Temple's bound with a proved gap for an open chain of 9 sites in the Hubbard model

The nine sites have one orbital each, and the eight bonds are 1–2–…–9. The Hamiltonian is H = −t Σ hᵢⱼ + U Σ nᵢ↑nᵢ↓, where hᵢⱼ = Σσ (c†ᵢσ cⱼσ + h.c.) hops along a bond. Here t = 1 and U = 1.5, so energies are in units of t.

With six electrons and total spin 0, this finite lattice model has 2,520 multiplets, with energies E₀ ≤ E₁ ≤ …. We bound E₀ from both sides, using only products of the Hamiltonian with vectors.

Bounds are rounded outwards: lower ones (including Temple's ρ) down, and upper ones (the mean energies) up. Differences and percentages come from the printed numbers.

Temple's inequality says that a state with mean energy m and variance σ² gives E₀ ≥ m − σ²/(ρ − m), provided that m < ρ ≤ E₁. It follows from ⟨(H − E₀)(H − ρ)⟩ ≥ 0. A Ritz value for E₁ is an upper bound, so it can't serve as ρ. But the repulsion is positive, so no level Eⱼ falls as U grows, and at U = 0 all are known. The one-electron levels are ±1.9021, ±1.6180, ±1.1756, ±0.6180 and 0. Listing their occupations from the lowest up, the free singlets begin:

level | occupations | energy
E₀ | 222 | −9.3914
E₁ | 2211 | −8.8338
E₂ | 2121 | −8.3914
E₃ | 2202 | −8.2762
E₄ | 22101 | −8.2158
E₅ | 1221 | −8.1073
E₆ | 2112 | −7.8338
E₇ | 21201 | −7.7734
E₈ | 22011 | −7.6582
E₉ | 221001 | −7.5978
E₁₀ | 1212 | −7.5497
E₁₁ | 12201 | −7.4893
E₁₂ | 2022 | −7.3914
E₁₃–E₁₄ | 21111 | −7.2158
E₁₅ | 212001 | −7.1554
E₁₆ | 1122 | −7.1073
E₁₇–E₁₉ | 2210001, 220101, 22002 | −7.0402
E₂₀–E₂₁ | 12111 | −6.9317
E₂₂ | 122001 | −6.8713
E₂₃ | 0222 | −6.8232
E₂₄ | 20211 | −6.7734
E₂₅ | 21021 | −6.6582

The free E₁ gives ρ = −8.834, but at U = 1.5 the best trial state has m = −8.1029176, which is above it. So start from E₂₅ ≥ −6.659 and raise U in steps, with the start and the steps planned from the numerical low spectrum up to the final U. Eⱼ ≥ x means that at most j levels lie below x, so finding i of them in a window under x leaves at most j − i below the window, there and at all larger U. Residuals verify each value to 10⁻⁴ (0.06 s in all, without the planning).

U | known | eigenvalues found below that | conclusion
0.1 | E₂₅ ≥ −6.659 | −6.6658, −6.7201, −6.7625, −6.8187, −6.8198, −6.8913, −6.9408, −6.9410, −6.9992, −7.0466, −7.1027, −7.1034 | E₁₃ ≥ −7.104
0.25 | E₁₃ ≥ −7.104 | −7.1397, −7.2250, −7.2890, −7.3249, −7.3976, −7.5092, −7.5691 | E₆ ≥ −7.570
0.5 | E₆ ≥ −7.570 | −7.6093, −7.6917, −7.7828, −7.8963 | E₂ ≥ −7.897
0.95 | E₂ ≥ −7.897 | −7.9158 | E₁ ≥ −7.916

So ρ = −7.916 is valid at U = 1.5, whereas such a chain from E₂₀ or E₂₂ is estimated to end near −7.96. The trial states are Lanczos vectors grown from the free ground singlet, which has Σ⟨nᵢ↑nᵢ↓⟩ = 2×0.0480 + 2×0.1857 + 2×0.1095 + 2×0.1018 + 0.1600 = 1.0500, and so m ≈ −9.3914 + 1.5×1.0500. The tridiagonal matrix begins with −7.82, −2.47, −0.87, 0.83, 2.13 on its diagonal and 1.16, 2.05, 4.09, 3.80 beside it. Lehmann's bound is Temple's for the vector of the same Krylov space that makes it highest. Widths are shares of the 0.287 that m gains in all.

Lanczos steps | m ≥ E₀ | σ² | ρ − m | Temple | width | Lehmann | width
0 | −7.816 | 1.36 | −0.100 | no bound | – | no bound | –
1 | −8.059 | 0.175 | 0.143 | −9.29 | 429% | −9.18 | 391%
2 | −8.086 | 0.0685 | 0.170 | −8.49 | 141% | −8.37 | 99%
3 | −8.0967 | 0.0241 | 0.1807 | −8.24 | 50% | −8.185 | 31%
4 | −8.0997 | 0.0126 | 0.1837 | −8.169 | 24% | −8.138 | 13%
6 | −8.1022 | 0.00257 | 0.1862 | −8.117 | 5.2% | −8.1094 | 2.5%
8 | −8.1028 | 0.000462 | 0.1868 | −8.1053 | 0.87% | −8.1043 | 0.52%
10 | −8.102906 | 0.000056 | 0.186906 | −8.10321 | 0.11% | −8.10310 | 0.068%
12 | −8.1029176 | 0.0000093 | 0.1869176 | −8.102968 | 0.018% | −8.102947 | 0.010%

Taking E₀ ≈ −8.1029176, after two steps the upper bound is off by 0.017 and Temple's by 0.39. The inequality allows the admixed states to sit at ρ, 0.187 above E₀, while their typical excitation energy σ²/(m − E₀) is 0.0685/0.017 ≈ 4.0. The numerical E₁ ≈ −7.488 in place of ρ would narrow Temple's last bracket by a factor of 3.29. Temple's last bound is −8.102968, and Lehmann's best gives −8.102947 ≤ E₀ ≤ −8.1029176. This singlet is nondegenerate, with the next at least 0.1869176 higher.